Band bottom of a tetragonal array of quantum dots with space group P4/mmm

A particle in the infinite continuum has H = −∇²/(4π²) + V. The cell is spanned by perpendicular vectors of lengths 1, 1 and 0.8. With centres in fractional coordinates, V = −4 in a ball of radius 0.33 centred at (1/2, 1/2, 1/2); and V = 0 elsewhere. Bound its least energy E₀.

Bounds are rounded outwards (lower ones down, upper ones up), and each term in a sum's upper bound is rounded up. Percentage widths come from the printed numbers.

The balls fill f = (4π/3)×0.33³/0.8 ≈ 0.1882 of the cell. So ⟨V⟩ ≈ −0.753, its variance is σ² ≈ 2.444, and −4 ≤ E₀ ≤ −0.75. Wave vectors are listed in the reciprocal basis, so exp(2πi G·r) is periodic for integers G = (h, j, l), and |G|² = h² + j² + 1.5625l². The ground state is periodic, and every wave but the constant has kinetic energy t = |G|² ≥ 1. Temple's bound fails, since 1 − 4 doesn't exceed ⟨V⟩. Capping all those t at 1 lowers H to 1 + V minus the projector on the constant. So E is a lower bound if 1 + V − E is positive, with harmonic mean at least 1. At E = −3.24 that mean is 1/(0.1882/0.24 + 0.8118/4.24) ≈ 1.025.

The Fourier coefficients are V(G) = V f F S, where F = 3(sin x − x cos x)/x³ at x = 2π|G| × radius, and S is the mean of exp(−2πi G·r) over the centres. Let w sum |V(G)|² over a set of equivalent G, so that by Parseval the w total σ². Off the constant, H ≥ t − 4, so by the Schur complement any E below −3 with Σ w/(t − 4 − E) ≤ ⟨V⟩ − E is a lower bound. Try E = −3.46, with F and w calculated from unrounded values:

G | count | t | x | F | S | w | w/(t − 0.54) ≤
(1, 0, 0) | 4 | 1 | 2.07 | 0.631 | −1 | 0.90248 | 1.962
(0, 0, 1) | 2 | 1.5625 | 2.59 | 0.471 | −1 | 0.25115 | 0.246
(1, 1, 0) | 4 | 2 | 2.93 | 0.366 | 1 | 0.30356 | 0.208
(1, 0, 1) | 8 | 2.5625 | 3.32 | 0.254 | 1 | 0.29134 | 0.145
(1, 1, 1) | 8 | 3.5625 | 3.91 | 0.105 | −1 | 0.05039 | 0.017
(2, 0, 0) | 4 | 4 | 4.15 | 0.058 | 1 | 0.007611 | 0.003
(2, 1, 0) | 8 | 5 | 4.64 | −0.019 | −1 | 0.00171 | 0.001
(2, 0, 1) | 8 | 5.5625 | 4.89 | −0.047 | −1 | 0.01020 | 0.003

The remaining 0.626, or 26% of σ², has t ≥ 6.25 and adds at most 0.110. The total, 2.695, is under ⟨V⟩ − E ≥ 2.707, so E₀ ≥ −3.46, which is worse than −3.24.

In real space, cut out a ball of radius 0.4 around each dot, with a free (Neumann) wall, which can only lower the energy. These don't overlap, and H ≥ 0 between them. At E = −2.87 the radial solution sin(qr)/r has q ≈ 6.679, no node, and u′/u ≈ −7.93 at r = 0.33. The outer solution, with decay rate 10.644 and no slope at the wall, has the lower value −8.00 there. Joined, they make a positive u with Hu ≥ Eu, so E₀ ≥ −2.87, which is better than −3.24.

Now keep all waves below t = Λ, and write [g] for a function's matrix in them. Schur's bound subtracts ([V²] − [V]²)/(Λ − 4 − E) from [V]. Capping the kinetic energy at Λ replaces [V] by [1/(Λ + V − E)]⁻¹ − Λ + E, since a positive g is at least [1/g]⁻¹. Either way, E is a lower bound if t plus that matrix has no eigenvalue below E.

waves | Λ | Ritz (upper) | Schur | capped | width/(⟨V⟩ − E₀) | time
1 | 1 | −0.75 | −3.81 | −3.24 | 136% | 6 ms
19 | 3.56 | −2.38 | −3.06 | −2.71 | 18% | 7 ms
47 | 6.25 | −2.555 | −2.683 | −2.643 | 4.8% | 8 ms
153 | 13 | −2.575 | −2.609 | −2.604 | 1.6% | 33 ms
395 | 24.25 | −2.579 | −2.593 | −2.592 | 0.71% | 0.2 s
1011 | 45 | −2.5820 | −2.5869 | −2.5867 | 0.26% | 2.4 s

So −2.5867 ≤ E₀ ≤ −2.5820. From 153 waves on, the width falls about as Λ^−1.5. The Ritz state has kinetic energy 1.0, and 90% of its weight in the balls, which fill 19%.

Second-order perturbation theory has Σw/t ≈ 0.9025 + 0.1607 + 0.1518 + 0.1137 + 0.0141 + 0.0019 + 0.0003 + 0.0018, plus at most 0.101. Its energy, in [−2.21, −2.09], is provably too high.

At other strengths:

V scaled by | ⟨V⟩ | capped, one wave | E₀ from 395 waves
−1 | 0.75 | 0.15 | [0.248, 0.253]
0.25 | −0.19 | −0.44 | [−0.309, −0.307]
1 | −0.75 | −3.24 | [−2.592, −2.579]
4 | −3.01 | −15.20 | [−14.216, −14.159]